Weighted clusters for the spin-1/2 Heisenberg model in a field on the pendant-spin trillium lattice, J = (1, 1), h = 2

Spins 1/2 sit on the infinite trillium lattice with one extra site hanging from every site. Its 3D cell has eight sites (A1 to A4, B1 to B4), and A2(0,0,−1) is A2 shifted by (0,0,−1) cells. Each cell's 16 bonds form two symmetry classes:
class 1, J₁ = 1: A1–A2, A1–A2(0,0,−1), A1–A3, A1–A3(0,1,0), A1–A4, A1–A4(1,0,0), A2–A3, A2–A3(1,0,0), A2–A4(1,0,1), A2–A4(1,−1,1), A3–A4(0,−1,0), A3–A4(0,−1,1) (making a connected net)
class 2, J₂ = 1: A1–B1, A2–B2, A3–B3, A4–B4 (to the pendant sites, making dimers)
H = Σ J Sᵢ·Sⱼ − h Σ Sᶻᵢ counts each bond once, with h = 2 and ħ = 1. Bound the ground-state energy per site, e.

Bounds are rounded outwards (lower ones down, upper ones up), and the levels in the term-by-term sum down. Unless stated otherwise, gaps and percentages come from the printed numbers.

Let c₁, c₂ be the means of ⟨S·S⟩ over each class and m(A), m(B) those of ⟨Sᶻ⟩ over each letter's sites. Then e = 1.5 c₁ + 0.5 c₂ − m(A) − m(B). Let each bond take the field (2/7)|J| from an A site and 2|J| from a B site. One bond splits by its total Sᶻ, with levels −0.75, 0.25, −1/28, 15/28 in class 1; −0.25 ± √(0.5² + (6/7)²), −25/28, 39/28 in class 2. Term by term, e ≥ −(3/2) × 0.75 − (1/2) × 1.2424 = −1.7462.

Any state bounds e from above. These repeat a unit along the given cell vectors, perhaps with commuting or disjoint gates on top, so that interval arithmetic can evaluate them on the infinite lattice.
optimized unit | repeated by | e ≤
24 unentangled spins | (1,0,0) (0,1,0) (0,0,3) | −0.7649
24 spins with 48 commuting gates exp(−iθSᶻSᶻ), one a bond, in local axes | (1,0,0) (0,1,0) (0,0,3) | −0.8363
one 14-site and one 10-site cluster | (1,0,0) (0,1,0) (0,0,3) | −0.7989
one 14-site and one 10-site cluster joined by three 4-site gates | (1,0,0) (0,1,0) (0,0,3) | −0.8328

For Anderson's cluster bound, spread one cell's total couplings, 12 for c₁, 4 for c₂, −8 for m(A) and −8 for m(B), over the matching terms in a cluster, to make an operator W. Averaged over its symmetry copies, ⟨W⟩ = 8e in the ground state, so e ≥ λ/8 for its lowest eigenvalue λ. The weights can be tuned, and other terms added with weights that cancel over equivalent places, since neither changes that average. These are six of 44 clusters tried with tuned weights, each the best trade-off of bound and simplicity in its size range, except V, picked as a weaker contrast:
I, a class-2 bond with three of its six neighbours: A1, B1, A2(0,0,−1), A4(1,0,0), A2
II, A1 with six of its seven neighbours: A1, A2(0,0,−1), A4(1,0,0), A2, A3, A3(0,1,0), B1
III, A1 with its seven neighbours: A1, B1, A2, A3, A4, A2(0,0,−1), A3(0,1,0), A4(1,0,0)
IV, a class-1 bond with nine of its eleven neighbours and one further site: A1, A2, A3, A4(1,0,0), A4(1,0,1), A1(0,0,1), A2(0,0,−1), A3(1,0,0), A3(0,1,0), A4, A4(1,−1,1), B3
V, a class-1 triangle with nine of its 15 neighbours: A1, A2, A3, B1, B2, B3, A1(0,−1,0), A1(0,0,1), A2(−1,0,0), A2(0,0,−1), A3(1,0,0), A3(0,1,0)
VI, a class-1 bond with nine of its eleven neighbours and three further sites: A1, A2, A3, A4(1,0,0), A4(1,0,1), A1(0,0,1), A2(0,0,−1), A3(1,0,0), A3(0,1,0), A4, A4(1,−1,1), B3, A4(0,0,1), A4(1,−1,0)

The table has certified lower bounds on e, with the number of free weights in brackets. The gap is from a row's best bound to the best trial state's energy, relative to that energy's magnitude, 0.8363.
cluster | sites | bonds by class | equal weights | tuned weights | added pair terms | added three-site terms | gap | seconds
I | 5 | 4+1 | −1.2366 | −1.0054 (6) | −0.9983 (16) | −0.9966 (29) | 19% | 0.2
II | 7 | 7+1 | −1.2336 | −0.9423 (11) | −0.9387 (41) | −0.9272 (138) | 11% | 1
III | 8 | 9+1 | −1.2047 | −0.9170 (2) | −0.9165 (4) | −0.9122 (5) | 9.1% | 0.6
IV | 12 | 15+1 | −1.1134 | −0.9112 (12) | −0.9052 (52) | −0.8987 (194) | 7.5% | 42
V | 12 | 9+3 | −1.2573 | −0.9739 (2) | −0.9593 (8) | −0.9561 (14) | 14% | 3
VI | 14 | 19+1 | −1.1373 | −0.9105 (15) | −0.9041 (79) | not run | 8.1% | 49
On IV, tuned weights close 73% of the gap from −1.1134, added pair terms 2.2% and added three-site terms 2.3%. The 8 sites of III beat the 12 of V by 0.0439.

Number the sites of IV from 1 to 12. Each row's terms share its weight evenly.
for | terms | equal weight | mean in a ground state of that W | tuned weight
c₁ | 1–2 | 0.8 | −0.281 | 1.744
c₁ | 1–3, 2–3 | 1.6 | −0.104 | 2.53
c₁ | 1–4, 2–5 | 1.6 | −0.180 | 1.574
c₁ | 1–7, 2–6 | 1.6 | −0.180 | 1.574
c₁ | 1–9, 2–8 | 1.6 | −0.180 | 1.574
c₁ | 1–10, 2–11 | 1.6 | −0.180 | 1.574
c₁ | 4–7, 5–6 | 1.6 | −0.250 | 0.715
c₁ | 8–11, 9–10 | 1.6 | −0.250 | 0.715
c₂ | 3–12 | 4 | −0.474 | 4
m(A) | 1, 2 | −16/11 | 0.085 | −3.243
m(A) | 3 | −8/11 | −0.424 | −3.085
m(A) | 4, 5 | −16/11 | 0.227 | −0.418
m(A) | 6, 7 | −16/11 | 0.227 | −0.418
m(A) | 8, 9 | −16/11 | 0.227 | −0.418
m(A) | 10, 11 | −16/11 | 0.227 | −0.418
m(B) | 12 | −8 | 0.442 | −8
Equal weights let m(A) be −0.424 on site 3 but 0.227 on the equivalent site 10. Tuning gives these two terms the weights −3.1 and −0.21, and both means become 0.153 in a mixture of the tuned W's lowest states. For total Sᶻ = 1, 2, 3, 4, 5, W's lowest levels are −7.2889, −7.2890, −7.2892, −7.2438, −6.5868, and no other sector goes below the least of them. With these rounded weights, interval Cholesky factorization proves W ≥ −7.2893, so e ≥ −0.9112.

That optimum still tells apart operators that the lattice makes equivalent. Added terms equalize the sets (a), (b) and (c) in turn, each the best of up to four tried, using 15 of the 40 further free weights.
set | added terms | mean just before its turn | weight
(a) | Sᶻ₁Sᶻ₅, Sᶻ₂Sᶻ₄ | 0.042 | 0.205
(a) | Sᶻ₁Sᶻ₈, Sᶻ₂Sᶻ₉ | 0.042 | −0.197
(a) | Sᶻ₃Sᶻ₆, Sᶻ₃Sᶻ₇ | 0.062 | 0.173
(a) | Sᶻ₃Sᶻ₁₀, Sᶻ₃Sᶻ₁₁ | 0.062 | 0.078
(a) | Sᶻ₄Sᶻ₈, Sᶻ₅Sᶻ₉ | 0.011 | −0.17
(a) | Sᶻ₅Sᶻ₈, Sᶻ₄Sᶻ₉ | 0.058 | 0.11
(a) | Sᶻ₆Sᶻ₉, Sᶻ₇Sᶻ₈ | 0.011 | −0.274
(a) | Sᶻ₆Sᶻ₁₁, Sᶻ₇Sᶻ₁₀ | 0.058 | 0.075
(b) | SˣSˣ + SʸSʸ on 1–5, 2–4 | 0.054 | 0.144
(b) | SˣSˣ + SʸSʸ on 1–8, 2–9 | 0.042 | −0.088
(b) | SˣSˣ + SʸSʸ on 3–6, 3–7 | 0.046 | 0.101
(b) | SˣSˣ + SʸSʸ on 3–10, 3–11 | 0.018 | 0.018
(b) | SˣSˣ + SʸSʸ on 4–8, 5–9 | −0.024 | −0.14
(b) | SˣSˣ + SʸSʸ on 4–9, 5–8 | 0.084 | 0.05
(b) | SˣSˣ + SʸSʸ on 6–9, 7–8 | −0.043 | −0.175
(b) | SˣSˣ + SʸSʸ on 6–11, 7–10 | 0.086 | 0.09
(c) | Sᶻ₄Sᶻ₆, Sᶻ₅Sᶻ₇ | 0.001 | 0.19
(c) | Sᶻ₆Sᶻ₁₀, Sᶻ₇Sᶻ₁₁ | −0.045 | −0.19
The 16 earlier weights are now 1.781, 2.556, 1.575, 1.603, 1.566, 1.574, 0.669, 0.676, 4, −3.217, −3.153, −0.455, −0.419, −0.337, −0.419, −8. With this rounding, W ≥ −7.2622, so e ≥ −0.9078, a gain of 0.0034. With unrounded weights, the three steps bring 27%, 53% and 20% of the gain. The table's −0.9052 comes from a separate certificate, with all 52 free weights tuned to seven decimals.

The best lower bound is the table's entry for IV with added three-site terms, whose certificate isn't printed. So −0.8987 ≤ e ≤ −0.8363, which is 0.0714 to 0.1338 below the unentangled state's −0.7649. Diagonalizing 16 sites with periods (1,1,0) (1,0,1) (0,1,1) gives an uncertified −0.8017, which the upper bound rules out for the infinite lattice.
uncertified mean | optimum of cluster IV | best trial state | difference × coefficient in e
c₁ | −0.1807 | −0.1301 | 0.0759
c₂ | −0.0534 | 0.0440 | 0.0487
m(A) | 0.1313 | 0.1687 | −0.0374
m(B) | 0.4696 | 0.4944 | −0.0248
The last column adds up to 0.0624, which is cluster IV's gap.

Retuning cluster IV, without added terms, at other values of h gives these bounds, beside its uncertified means:
h | e ≥ | c₁ | c₂ | m(A) | m(B)
0.5 | −0.6313 | −0.21 | −0.58 | 0.005 | 0.11
1 | −0.6703 | −0.21 | −0.51 | 0.01 | 0.20
1.5 | −0.7690 | −0.20 | −0.17 | 0.09 | 0.42
2.5 | −1.0740 | −0.16 | 0.01 | 0.18 | 0.48
3 | −1.2464 | −0.14 | 0.05 | 0.22 | 0.49
4 | −1.6128 | −0.10 | 0.10 | 0.26 | 0.50
Used as a trial state at another h, the original ground state has energy e + (−0.5 m(A) − 0.5 m(B))(h − 2), which can't be below that row's bound. Since e ≤ −0.8363, h = 4 gives 0.5 m(A) + 0.5 m(B) ≤ (−1.6128 + 0.8363)/(−2) ≤ 0.389 and h = 1 gives 0.5 m(A) + 0.5 m(B) ≥ (−0.6703 + 0.8363)/1 ≥ 0.166.